Three bosons on a ring with a barrier

Three bosons (ħ = m = 1) move in the continuum on a ring of circumference 16, with −8 ≤ x ≤ 8, in the potential v(x) = 0.5χ[−0.25, 0.25], where χ is 1 on its interval and 0 elsewhere. They have the Gaussian repulsion w(r) = 0.5 exp(−r²) along the chord r = (16/π)|sin(πΔx/16)|. E is the lowest level without flux. What does a flux Φ of half a quantum do?

Bounds, including those on one-particle levels, are rounded outwards (lower ones down, upper ones up). Tabulated gaps come from the printed numbers.

The lowest one-particle levels are:
Φ | orbital | free wavenumber | energy to first order in v | certified at least
0 | 1 | 0 | 0 + 0.016 | 0.009
0 | 2, 3 | ±(1/8)π | 0.077 + 0.016 ± 0.016 | 0.077, 0.104
0 | 4, 5 | ±(1/4)π | 0.308 + 0.016 ± 0.015 | 0.308, 0.338
½ | 1, 2 | ±(1/16)π | 0.019 + 0.016 ± 0.016 | 0.019, 0.041
Dropping w gives E ≥ 3 × 0.009 = 0.027.

A preliminary trial state gives E ≤ 0.14. Bazley's inequality w ≥ P[P(w + c)⁻¹P]⁻¹P − c holds for any projection P and shift c > 0. If P keeps the orbital products with energy under the cutoff 0.14 + 3c, all others stay at or above 0.14, and a finite matrix gives the bound. Projected singly, the pairs in the orbitals (1,1,1), even or odd under exchange, would trade means for harmonic means:
pair | number | ⟨w⟩ | 1/⟨1/(w + 0.02)⟩ − 0.02
(1,1) even | 3 | 0.063 | 0.007
First order is about 0.027 + 3 × 0.063 ≈ 0.216. The cutoff 0.2 keeps five states and gives 0.053. The best trial state's main configurations in the first eight orbitals have these uncertified weights.
orbitals | energy | in that matrix's lowest state | in the best trial state
(1,1,1) | 3 × 0.009 = 0.027 | 0.9846 | 0.7864
(1,2,2) | 0.009 + 2 × 0.077 = 0.163 | 0.0087 | 0.0834
(1,1,3) | 2 × 0.009 + 0.104 = 0.122 | 0.0067 | 0.0612
(1,3,3) | 0.009 + 2 × 0.104 = 0.217 | left out | 0.0356
(2,3,4) | 0.077 + 0.104 + 0.308 = 0.489 | left out | 0.0085
(1,4,4) | 0.009 + 2 × 0.308 = 0.625 | left out | 0.0062
(2,2,5) | 2 × 0.077 + 0.338 = 0.492 | left out | 0.0051
all others | – | under 0.0005 | 0.0136

Rayleigh–Ritz gives upper bounds, and gaps are relative to w's effect, 0.105.
c | cutoff | states | lower | upper | gap | time
0.02 | 0.2 | 5 | 0.05 | 0.17 | 114% | 20 ms
0.1 | 0.44 | 15 | 0.092 | 0.155 | 60% | 20 ms
0.3 | 1.04 | 48 | 0.120 | 0.136 | 15% | 30 ms
0.7 | 2.24 | 139 | 0.1297 | 0.1328 | 3.0% | 30 ms
1.5 | 4.64 | 394 | 0.13177 | 0.13203 | 0.25% | 80 ms
3 | 9.14 | 1037 | 0.1319445 | 0.1319542 | 0.0092% | 0.50 s
At the fixed cutoff 4.64, c = 0.075 gives 0.12951, c = 0.75 gives 0.13156, c = 1.5 gives 0.13177 and c = 1.65 gives only the omitted states' 4.64 − 3 × 1.65 = −0.31. Altogether 0.1319445 ≤ E ≤ 0.1319542. Even without w, the enclosures of the orbital energies would leave a gap of 2.9×10⁻⁶.

The same method encloses the other state.
state | bound without w | main orbitals and weight | lower | upper | minus E
lowest level at Φ = ½ | 0.057 | (1,1,1), 45% | 0.1778560 | 0.1778631 | [0.0459018, 0.0459186]
The flux raises the ground state by between 0.0459018 and 0.0459186.

Other repulsions give:
w | ground state at Φ = 0 | at Φ = ½ | shift
0.05 exp(−r²) | [0.04511, 0.04513] | [0.08046, 0.08048] | [0.03533, 0.03537]
0.125 exp(−r²) | [0.06639, 0.06642] | [0.10699, 0.10702] | [0.04057, 0.04063]
0.25 exp(−r²) | [0.09389, 0.09394] | [0.13838, 0.13844] | [0.04444, 0.04455]
0.75 exp(−r²) | [0.15707, 0.15713] | [0.20249, 0.20255] | [0.04536, 0.04548]